Flux 0 or π in the extended Hubbard model on the chain of corner-sharing tetrahedra

Spin-½ electrons move on an infinite one-dimensional lattice with sites A, B and C in each cell. Each cell's bonds, with the far end's cell offset in brackets, are of three types:
  α: A–B, A–C, B–A(1), C–A(1)
  β: B–C
  γ: A–A(1)
Coordination numbers are 6 for A, and 3 for B and C.

  H = Σ_bonds [−t T_ij + V n_i n_j] + Σ_sites U d_i,

with T_ij = Σ_σ (c†_iσ c_jσ + h.c.), n_i = n_i↑ + n_i↓ and d_i = n_i↑ n_i↓. Here t = 1, V = 3 and U = 8. In a second model t has the opposite sign on B–C, in every cell. Which has the lower ground-state energy per site e, at n = 1/3, 2/3, 1, 4/3 and 5/3 electrons per site?

Bounds are rounded outwards (lower ones down, upper ones up). Gaps come from the printed numbers.

Only the product of signs around a ring matters. The mean diagonal element of the k-th power of the matrix −t_ij sums closed walks of k steps. For k = 2 to 5 it is 4, −8, 40 and −140 in the first model, and 4, 0, 88/3 and −20 in the second, so rings of three sites tell them apart.

Lower bounds come from Anderson's argument. In a symmetry-averaged state equivalent terms have equal means, so one cell of H − μ Σ n_i has the same mean as any cluster operator h with the same total coefficient for each type of term. That mean is at least the lowest level of h over all particle numbers. The equivalent sites are B ~ C. In the second model the symmetries may change signs of c, so within a type a hopping on a reversed bond counts with a minus sign. The coefficients are optimized on the sites A0 B0 C0 A1, and then on A0 B0 C0 A1 B1 C1 A2 B2, in 7 s a point. Sites are named by position, so B1 is site B of cell 1. Upper bounds are from matrix-product states of bond dimension up to 56. The gap between the two is given relative to the energy that the upper bound gains over uncorrelated sites, filled at random so as to minimize just the on-site terms.

For the first model at n = 1, with sites numbered from 1 as listed, the coefficients on four sites, at μ = 14.69, round to
  h = −4(T_12 + T_13 + T_24 + T_34)/4 − T_23 − T_14 + 8(d_1 + d_4)/2 + 16(d_2 + d_3)/2 + 12(n_1 n_2 + n_1 n_3 + n_2 n_4 + n_3 n_4)/4 + 3 n_2 n_3 + 3 n_1 n_4 − 14.69(n_1 + n_4)/2 − 29.38(n_2 + n_3)/2.
With 0, 1, 2, … electrons the lowest levels are about 0.00, −16.20, −28.11, −32.959, −32.960, −28.14, −20.04, −7.80, 7.86. The proved minimum gives e ≥ [−32.9602 + 14.69 × 3]/3 ≥ 3.7032. A separate certificate, not shown, has less rounded coefficients, and its own minimum over all particle numbers gives 3.7034.

For the second, the coefficients on four sites, at μ = 12.356, round to
  h = −4(T_12 + T_13 + T_24 + T_34)/4 + T_23 − T_14 + 8(d_1 + d_4)/2 + 16(d_2 + d_3)/2 + 12(n_1 n_2 + n_1 n_3 + n_2 n_4 + n_3 n_4)/4 + 3 n_2 n_3 + 3 n_1 n_4 − 12.356(n_1 + n_4)/2 − 24.712(n_2 + n_3)/2.
The levels are about 0.00, −13.36, −22.69, −25.718, −25.718, −18.79, −8.69, 5.04, 21.86. The proved minimum gives e ≥ [−25.7185 + 12.356 × 3]/3 ≥ 3.7831.

The table's other lower bounds, including all those on 8 sites, come from separate certificates that are not shown. Unless stated otherwise, what follows uses the better lower bound in each row.
n | model | lower bound, 4 sites | lower bound, 8 sites | upper bound | uncorrelated sites | gap
1/3 | first | −0.9432 | −0.7596 | −0.7136 | 0.6667 | 3.3%
1/3 | second | −0.5640 | −0.4007 | −0.3333 | 0.6667 | 6.7%
2/3 | first | 0.2088 | 0.3717 | 0.3752 | 2.6667 | 0.15%
2/3 | second | 0.5646 | 0.6668 | 0.6711 | 2.6667 | 0.22%
1 | first | 3.7034 | 3.8867 | 3.8938 | 6.0000 | 0.34%
1 | second | 3.7831 | 3.9322 | 4.0023 | 6.0000 | 3.5%
4/3 | first | 8.9636 | 8.9955 | 8.9973 | 13.3333 | 0.042%
4/3 | second | 8.8565 | 8.9041 | 8.9065 | 13.3333 | 0.054%
5/3 | first | 17.8104 | 18.0888 | 18.1269 | 22.0000 | 0.98%
5/3 | second | 17.8101 | 18.0834 | 18.1203 | 22.0000 | 0.95%

The second energy minus the first lies, at
  n = 1/3: between −0.4007 + 0.7136 = 0.3129 and −0.3333 + 0.7596 = 0.4263, so the first model is lower.
  n = 2/3: between 0.6668 − 0.3752 = 0.2916 and 0.6711 − 0.3717 = 0.2994, so the first model is lower.
  n = 1: between 3.9322 − 3.8938 = 0.0384 and 4.0023 − 3.8867 = 0.1156, so the first model is lower.
  n = 4/3: between 8.9041 − 8.9973 = −0.0932 and 8.9065 − 8.9955 = −0.089, so the second model is lower.
  n = 5/3: between 18.0834 − 18.1269 = −0.0435 and 18.1203 − 18.0888 = 0.0315, so these bounds do not decide. The trial energies differ by −0.0066.
The 4-site bounds already decide n = 1/3, 2/3 and 4/3. By continuity the two energies cross between n = 1 and 4/3.